Ground-state bootstrap of a double well coupled to two harmonic modes

On the whole of ℝ³, with ħ = 1, H = 0.5p_x² + 0.5p_y² + 0.25p_z² + V and
  V = 0.5(x² − 1)² + 0.25x + 0.25(y − x)² + 2(z − x²)².
Bound the ground energy E₀ on both sides.

Bounds, including derived ones, are rounded outwards (lower ones down, upper ones up). Widths, growth factors and percentages come from the printed numbers, and keep two significant digits.

Expanded, V = 2.5x⁴ − 4x²z − 0.75x² − 0.5xy + 0.25y² + 2z² + 0.25x + 0.5. The partial derivatives of V are
  V_x = 10x³ − 8xz − 1.5x − 0.5y + 0.25
  V_y = −0.5x + 0.5y
  V_z = −4x² + 4z
Stationarity, ⟨[H, O]⟩ = 0, gives
  O = xp_x: ⟨p_x²⟩ = 10⟨x⁴⟩ − 8⟨x²z⟩ − 1.5⟨x²⟩ − 0.5⟨xy⟩ + 0.25⟨x⟩
  O = yp_y: ⟨p_y²⟩ = −0.5⟨xy⟩ + 0.5⟨y²⟩
  O = zp_z: ⟨p_z²⟩ = −8⟨x²z⟩ + 8⟨z²⟩
  O = p_x: 10⟨x³⟩ − 8⟨xz⟩ − 1.5⟨x⟩ − 0.5⟨y⟩ + 0.25 = 0
  O = p_y: −0.5⟨x⟩ + 0.5⟨y⟩ = 0
So E₀ = ⟨ε⟩, with ε = 7.5x⁴ − 10x²z − 1.5x² − xy + 0.5y² + 4z² + 0.375x + 0.5.

Every state has ⟨O†O⟩ ≥ 0, and the ground state also has ⟨O†[H, O]⟩ ≥ 0, as O cannot lower its energy. For O = ∂_x + W, with a polynomial W, these are ⟨P⟩ ≥ 0 and ⟨N⟩ ≥ 0, where
  P = xV_x + W² − W_x, N = ½V_xx − 2WV_x + 0.5W_x² + 0.5W_y² + 0.25W_z², and likewise in the other variables, with their own ⟨p²⟩ from above as the first term of P.

From below:
  O = ∂_x + 0.15 + 0.7x − 0.38y + 0.12z − 0.25x²: P₁ = 10.0625x⁴ − 0.35x³ + 0.19x²y − 8.06x²z − 1.085x² − 1.032xy + 0.168xz + 0.1444y² − 0.0912yz + 0.0144z² + 0.96x − 0.114y + 0.036z − 0.6775
  O = ∂_y + 0.09 − 0.39x + 0.59y + 0.02z − 0.1x²: P₂ = 0.01x⁴ + 0.078x³ − 0.118x²y − 0.004x²z + 0.1341x² − 0.9602xy − 0.0156xz + 0.8481y² + 0.0236yz + 0.0004z² − 0.0702x + 0.1062y + 0.0036z − 0.5819
  O = ∂_z − 0.01 − 0.05x + 0.02y + 2.8z − 2.8x²: P₃ = 7.84x⁴ + 0.28x³ − 0.112x²y − 23.68x²z + 0.0585x² − 0.002xy − 0.28xz + 0.0004y² + 0.112yz + 15.84z² + 0.001x − 0.0004y − 0.056z − 2.7999
  ε − 0.5P₁ − 0.5P₂ − 0.25P₃ = 0.50375x⁴ + 0.066x³ − 0.008x²y − 0.048x²z − 1.039175x² − 0.0034xy − 0.0062xz + 0.00365y² + 0.0058yz + 0.0326z² − 0.07015x + 0.004y − 0.0058z + 1.829675
This equals 1.23 + vᵀGv, where the positive pivots of G's Gaussian elimination show that it is a sum of squares:
  v = (z, y, x², x, 1), G = [0.0326, 0.0029, −0.024, −0.0031, −0.0029; 0.0029, 0.00365, −0.004, −0.0017, 0.002; −0.024, −0.004, 0.50375, 0.033, −0.523; −0.0031, −0.0017, 0.033, 0.006825, −0.035075; −0.0029, 0.002, −0.523, −0.035075, 0.599675], pivots ≈ 0.033, 0.0034, 0.49, 0.0041, 0.031
Hence E₀ ≥ 1.23.

Give weight 1 to x and weight 2 to y, z and each momentum. Both conditions, for all O up to a total weight, and stationarity, for products of two such O, form a semidefinite program in the moments. Its least and greatest ⟨H⟩ bound E₀, and its duals are checked exactly. The width between the bounds is relative to the zero-point energy, E₀ − min V ≈ 2.31.

constraints | free moments | lower | upper | width | seconds
⟨V⟩ with position moments only | 13 | −0.2574 | none | — | 0.01
weight 2, without ⟨O†[H, O]⟩ ≥ 0 | 9 | 1.27 | none | — | 0.02
weight 2 (8 operators) | 10 | 1.27 | 3.01 | 0.75 | 0.03
weight 3 (14 operators) | 28 | 2.035 | 2.22 | 0.080 | 0.08
weight 4 (35 operators) | 60 | 2.04926 | 2.04987 | 2.6×10⁻⁴ | 0.8
weight 5 (56 operators) | 136 | 2.0494474 | 2.049466 | 8.1×10⁻⁶ | 5
weight 6 (112 operators) | 221 | 2.04945422 | 2.04945426 | 1.7×10⁻⁸ | 63

Trial states give E₀ ≤ 2.16 (Hartree product) and E₀ ≤ 2.04945427 (24 oscillator states a variable). The bootstrap's upper bound passes the first at weight 4.

With constraints left out at weight 4, each bound's distance from the opposite end of the best interval, [2.04945422, 2.04945426], grows by the factor in brackets:

restriction | lower | upper
momenta appear in no product | 1.998 (×260) | 2.77 (×1700)
no product of two momenta | 2.0476 (×9.5) | 2.0536 (×10)
no O above weight 2 mixes variables | 2.002 (×240) | 2.24 (×460)
⟨O†O⟩ only without momenta | 1.51 (×2800) | 2.0574 (×19)
no O of weight 4 acts on z | 2.0475 (×10) | 2.0595 (×24)

The same constraints bound other means. The further columns are uncertified.

mean of | certified at weight 4 | a loose optimum at weight 2, without ⟨O†[H, O]⟩ ≥ 0 | Hartree product state
x | [−0.1472, −0.1460] | −0.030 | −0.099
y | [−0.1472, −0.1460] | −0.030 | −0.099
z | [0.3589, 0.3600] | 1.07 | 0.29
x² | [0.3589, 0.3600] | 1.07 | 0.29
y² | [0.81269, 0.81346] | 1.29 | 0.72
z² | [0.34763, 0.34828] | 1.33 | 0.26
xy | [0.14252, 0.14338] | 0.69 | 0.0098
yz | [−0.07506, −0.07465] | −0.071 | −0.029
xz | [−0.08957, −0.08920] | −0.082 | −0.029

The covariance of x and y is in [0.1208, 0.1221], so they are correlated. The variance of x is at least 0.337, so the dipole sum rule makes its polarizability at least 4 × 0.337² ≥ 0.454. A Gaussian with variances 0.25, 0.71 and 0.18, centred at (−0.07, −0.07, 0.25), gives E₀ ≤ 2.209, above the best upper bound by 6.9% of the zero-point energy.